Heat-bath dynamics of sequences of 5 letters with forbidden neighbours

Each site of an infinite chain holds one of a, b, c, d, e. There may be no string be, cd, dc, dd, eb or ee. All allowed configurations have equal weight. At rate 1 each site is redrawn given all the others. Bound the generator's gap Δ in equilibrium.

All bounds are rounded outwards (lower ones down, upper ones up). The percentage width comes from the printed bounds, as does the percentage after “at least”, which is rounded down.

Minus the generator is H = Σhᵢ, with projectors hᵢ = 1 − (conditional average over site i). In each context, with a dot for that site, the odds of a:b:c:d:e are
1:1:1:1:1 in a·a
1:1:1:1:0 in a·b b·a b·b
1:1:1:0:1 in a·c c·a c·c
1:1:0:0:1 in a·d c·d d·a d·c d·d
1:0:1:1:0 in a·e b·e e·a e·b e·e
1:1:1:0:0 in b·c c·b
1:1:0:0:0 in b·d d·b
1:0:1:0:0 in c·e e·c
Elsewhere its value is forced.
The moves connect all fillings of 2 or more sites, so only constants are invariant.

Path coupling gives Δ ≥ κ if a one-site difference between two copies always heals faster, by κ, than it spreads. The same update rule extends to forbidden configurations, so the copies may pass through those. The difference heals at rate 1, and spreads at the total variation by which it shifts a neighbour's law. When the site beyond is a, b, c, d, e, that is:
difference | either side | worst total
a/b | 1/5, 0, 1/4, 1/3, 0 | 2/3
a/c | 1/5, 1/4, 0, 0, 1/3 | 2/3
a/d | 2/5, 1/2, 1/4, 0, 2/3 | 4/3
a/e | 2/5, 1/4, 1/2, 2/3, 0 | 4/3
b/c | 1/4, 1/4, 1/4, 1/3, 1/3 | 2/3
b/d | 1/2, 1/2, 1/3, 1/3, 2/3 | 4/3
b/e | 1/4, 1/4, 1/3, 1/2, 0 | 1
c/d | 1/4, 1/3, 1/4, 0, 1/2 | 1
c/e | 1/2, 1/3, 1/2, 2/3, 1/3 | 4/3
d/e | 2/3, 2/3, 2/3, 2/3, 2/3 | 4/3
So κ = 1 − 4/3 = −1/3, which fails.

On 2 free sites (in parentheses) between fixed ones, the slowest blocks of H are
a(19 fillings, from aa)a: eigenvalues 0, 1/2, 5/6, (59 − √61)/60, (61 − √61)/60, …
a(16 fillings, from aa)b (and 3 more with this spectrum): eigenvalues 0, 0.572, 0.815, 0.864, 1, …
b(aa,ac,ad,ba,bc,bd,ca,cc,da)e (and 3 more with this spectrum): [[17,−4,−4,−3,0,0,−3,0,−3], [−4,16,−4,0,−4,0,0,−4,0], [−4,−4,14,0,0,−6,0,0,0], [−3,0,0,17,−4,−4,−3,0,−3], [0,−4,0,−4,16,−4,0,−4,0], [0,0,−6,−4,−4,14,0,0,0], [−3,0,0,−3,0,0,15,−6,−3], [0,−4,0,0,−4,0,−6,14,0], [−3,0,0,−3,0,0,−3,0,9]]/12, characteristic polynomial x(x − 1)(x − 2)³(72x⁴ − 288x³ + 413x² − 250x + 54), eigenvalues 0, 0.563, 0.731, 1, 1.27, …
d(aa,ab,ae,ba,bb,ea)d (and 1 more with this spectrum): [[8,−2,−2,−2,0,−2], [−2,7,−2,0,−3,0], [−2,−2,4,0,0,0], [−2,0,0,7,−3,−2], [0,−3,0,−3,6,0], [−2,0,0,−2,0,4]]/6, eigenvalues 0, 1/2, 2/3, 4/3, 3/2, …

A short certificate, checked exactly, is M = {h₁,h₂} + ΣᵢΣ_P aᵢ(P) Pᵢ ≥ 0, where h = ΣP, with one projector P for each context:
context | a₁, a₂ | 1 − Σa
a·a, b·a, b·b, b·c, c·b, d·d, e·e | 0.4, 0.51 | 0.09
a·b, a·c | 0.58, 0.33 | 0.09
a·d, a·e | 0.5, 0.41 | 0.09
b·d, c·e | 0, 0.91 | 0.09
b·e, c·d | 0.3, 0.61 | 0.09
c·a | 0.35, 0.56 | 0.09
c·c, d·a, e·a | 0.45, 0.46 | 0.09
d·b, e·c | 0.9, 0.01 | 0.09
d·c, e·b | 0.6, 0.31 | 0.09
The anticommutators have total weight 1 at distance 1, as in H², and farther terms commute and have products ≥ 0. So the translates of M add up to at most H² − 0.09H, and Δ ≥ 0.09.

The transfer matrix on a, b, c, d, e is [[1,1,1,1,1], [1,1,1,1,0], [1,1,1,0,1], [1,1,0,0,1], [1,0,1,1,0]]. From (x² + x − 1)(x³ − 4x² + 1) = 0 its top eigenvalue is 3.935, with eigenvector (1, 0.8407, 0.8407, 0.6271, 0.6271). Unrounded, these give P(a) = 0.31252, P(b) = 0.22086, P(c) = 0.22086, P(d) = 0.12288, P(e) = 0.12288.

Upper bounds. A test function Σₓe^(ikx)uₓ gives Δ ≤ f/S, its Dirichlet form over its variance, per site. Below, [w] is 1 where the string w occurs and 0 elsewhere. For u = [d] at k = π, f sums probability × rate × |change|² over one direction of each move that contributes: a(d→a)a 0.020179 × 1/5 × 1; a(d→a)b 0.016963 × 1/4 × 1; a(d→a)e 0.012653 × 1/3 × 1; a(d→b)a 0.020179 × 1/5 × 1; a(d→b)b 0.016963 × 1/4 × 1; a(d→c)a 0.020179 × 1/5 × 1; a(d→c)b 0.016963 × 1/4 × 1; a(d→c)e 0.012653 × 1/3 × 1; a(e→d)a 0.020179 × 1/5 × 1; b(d→a)a 0.016963 × 1/4 × 1; b(d→a)b 0.014261 × 1/4 × 1; b(d→a)e 0.010637 × 1/3 × 1; b(d→b)a 0.016963 × 1/4 × 1; b(d→b)b 0.014261 × 1/4 × 1; b(d→c)a 0.016963 × 1/4 × 1; b(d→c)b 0.014261 × 1/4 × 1; b(d→c)e 0.010637 × 1/3 × 1; e(d→a) 0.031224 × 1/3 × 1; e(d→c) 0.031224 × 1/3 × 1. S is the Fourier sum of the covariances at all distances, and both come from unrounded values. The best few distinct bounds from each length of string, with k the best multiple of π/2 or π/3 for each u:
u | mean | covariance at distance 0, 1, … | k | S | f | Δ ≤
[d] | 0.123 | 0.108, −0.0151, 0.00870 | π | 0.1657 | 0.08863 | 0.535
[a] − [d] | 0.190 | 0.399, −0.0561, 0.0128 | π | 0.5491 | 0.3585 | 0.653
[b] − [d] | 0.0980 | 0.334, −0.0372, 0.0287 | π | 0.5002 | 0.2752 | 0.551
[d] − [e] | 0 | 0.246, −0.0624, 0.0317 | π | 0.4757 | 0.1853 | 0.390
[ad] | 0.0498 | 0.0473, −0.00248, 0.000736 | π | 0.0538 | 0.0634 | 1.18
[de] | 0.0312 | 0.0302, −0.000975, 0.00104 | π | 0.03588 | 0.04163 | 1.17
Optimizing u on 2, 3, 4 sites (14, 56, 220 parameters, 0.1 s) gives Δ ≤ 0.287, 0.280, 0.280 at k = π.

Lower bounds. Let εₘ be the least nonzero level of m consecutive terms with the worst fixed boundary. Terms more than 1 apart commute, so their products are ≥ 0, and ‖h‖ ≤ 1. Squaring the block and adding its translates, as Knabe did, then gives Δ ≥ (mεₘ − 1)/(m − 1). Gosset and Mozgunov's weights j(m + 1 − j) on the terms give (25/21)(ε₄ − 1/5) at m = 4. More flexibly, a semidefinite program makes Σᵢⱼhᵢhⱼ/(m − |i − j|) − γΣhᵢ/m + Y⊗1 − 1⊗Y ≥ 0 on the block, where Y acts on the excited states of m − 1 terms, within each class of strings that they connect. Over all translates Y cancels and only distant products are missing, so H² ≥ γH and Δ ≥ γ.
m | largest matrix | εₘ ≥ | that boundary | Knabe | Gosset–Mozgunov | unknowns in Y | γ | seconds
2 | 19 | 1/2 | a…a | none | none | 86 | 0.119 | 0.1
3 | 75 | 0.4035 | a…a | 0.105 | 0.143 | 1719 | 0.264 | 2
4 | 295 | 0.3621 | a…a | 0.149 | 0.192 | – | not run | 0.3

What mattered at m = 3. Each version of that inequality is limited by a worst block state (uncertified), whose products at distance 0, 1, … add up to about the best γ, in units of its energy. With Y = 0 it has 24.5, 51.0, 24.5% of its energy on successive terms, whereas Y forces equal shares.
version | % of its energy in the leading contexts | products by distance | γ
Y = 0 | a·a: 33, a·b: 9, a·c: 9, b·a: 9, the rest: 40 | 1.000, −0.898, 0.019 | 0.120
no products beyond distance 1 | a·a: 24, a·b: 9, a·c: 9, b·a: 9, the rest: 49 | 1.000, −0.829 | 0.170
full | a·a: 21, a·b: 9, a·c: 9, b·a: 9, the rest: 52 | 1.000, −0.747, 0.011 | 0.264

So 0.264 ≤ Δ ≤ 0.280, a width of 5.7% of the upper bound. The level ε₄ exceeds Δ by at least 29%.